Magnetization steps of spins 1/2 on a pentagonal prism

All 10 sites have spin s = 1/2. H = Σ J Sᵢ·Sⱼ over 15 bonds:
J = 1 on 1–2, 1–5, 1–6, 2–3, 2–7, 3–4, 3–8, 4–5, 4–9, 5–10, 6–7, 6–10, 7–8, 8–9, 9–10
Bound the lowest energy E(S) of each total spin. With M the total Sᶻ, which M are provably the ground state's in H − hM?

Bounds on E(S) are rounded outwards (lower ones down, upper ones up), and the largest ε is rounded up. Gaps, steps and percentages come from the printed numbers.

The polarized state has E(5) = 15×0.25 = 3.75. A magnon Σ uᵢS⁻ᵢ lowers this by ε if εuᵢ = Σⱼ J sⱼ(uᵢ − uⱼ). Here Σⱼ J sⱼ is 1.5 on every site, which leads to ε(ε − 1)(ε² − (5/2)ε + 5/4)²(ε² − (9/2)ε + 19/4)² = 0. The largest ε is the top root of ε² − (9/2)ε + 19/4, just under 2.8091 (2-fold). Magnons are bosons whose hard cores and SᶻSᶻ repulsion (J > 0) only raise the energy, so E(5 − k) ≥ 3.75 − 2.8091k, and ε is the saturation field.

For S = 3, split H − 3M into solvable pieces, whose minima add up to a lower bound. S(A) sums the spins on the sites A, and a ⊗ b → c gives the sizes of two spins and of their sum. M′ is a piece's own M:
  0.5 S₁·S₂ − 0.5M′ is least at 1/2 ⊗ 1/2 → 0: 0.5×(−0.75) − 0.5×0 = −0.375; likewise S₁·S₅, S₂·S₃, S₃·S₄, S₄·S₅, S₆·S₇, S₆·S₁₀, S₇·S₈, S₈·S₉ and S₉·S₁₀
  0.5 S(1,7)·S(2,6) − M′ is least at 1 ⊗ 1 → 1: 0.5×(−1) − 1×1 = −1.5; likewise S(1,10)·S(5,6), S(2,8)·S(3,7), S(3,9)·S(4,8) and S(4,10)·S(5,9)
Bonds in several pieces get their full J: 2×0.5 = 1 on 1–2, 1–6 (and bonds equivalent by symmetry). The pieces' fields total 2×1 + 2×0.5 = 3 on every site. The sum is −10×0.375 − 5×1.5 = −11.25, so at M = S, E(S) ≥ −11.25 + 3S.

A moment bound minimizes ⟨H⟩ requiring only ⟨O†O⟩ ≥ 0 for spin polynomials O of a given degree (at degree 3, scalars and vectors on connected sites), and that S² acts as S(S+1) in the moments used. From degree 2 it also uses two facts about a sector's lowest state: ⟨[H, Sᵢ·Sⱼ×Sₖ]⟩ = 0, and ⟨[O, [H, O]]⟩ ≥ 0 for O = Σ c Sᵢ·Sⱼ. At S = 3 the sizes are 5 (<0.1 s), 51 (<0.1 s) and 182 (0.2 s) moments. Certified bounds on E(S), with the pieces retuned for each S:
S | multiplets | magnons ≥ | pieces ≥ | degree 1 ≥ | degree 2 ≥ | degree 3 ≥ | trial ≤
4 | 9 | 0.940 | 0.750 | −4.200 | 0.940 | 0.940 | 0.941
3 | 35 | −1.869 | −2.250 | −6.447 | −1.745 | −1.657 | −1.519
2 | 75 | −4.678 | −4.750 | −8.133 | −3.722 | −3.642 | −3.419
1 | 90 | −7.487 | −6.250 | −9.256 | −5.026 | −4.931 | −4.762
0 | 42 | −10.296 | −6.250 | −9.818 | −5.650 | −5.640 | −5.638

Relative to the spectrum's width, about 3.75 + 5.638 = 9.388, the worst gaps to the trial energies are 50% for magnons (at S = 0), 16% for pieces (at S = 1), 55% for degree 1 (at S = 4), 3.2% for degree 2 (at S = 2) and 2.4% for degree 3 (at S = 2).

M = S is lowest wherever its trial energy − hS is below the lower bound − hS′ of every other spin S′. That proves these steps below saturation:
  M = 0 between h = 0 and −4.931 + 5.638 = 0.707
  M = 1 between h = −4.762 + 5.64 = 0.878 and −3.642 + 4.762 = 1.12
  M = 2 between h = −3.419 + 4.931 = 1.512 and −1.657 + 3.419 = 1.762
  M = 3 between h = −1.519 + 3.642 = 2.123 and 0.94 + 1.519 = 2.459
  M = 4 between h = 0.941 + 1.657 = 2.598 and 3.75 − 0.941 = 2.809
The widest of these, at M = 0, spans 25% of the saturation field.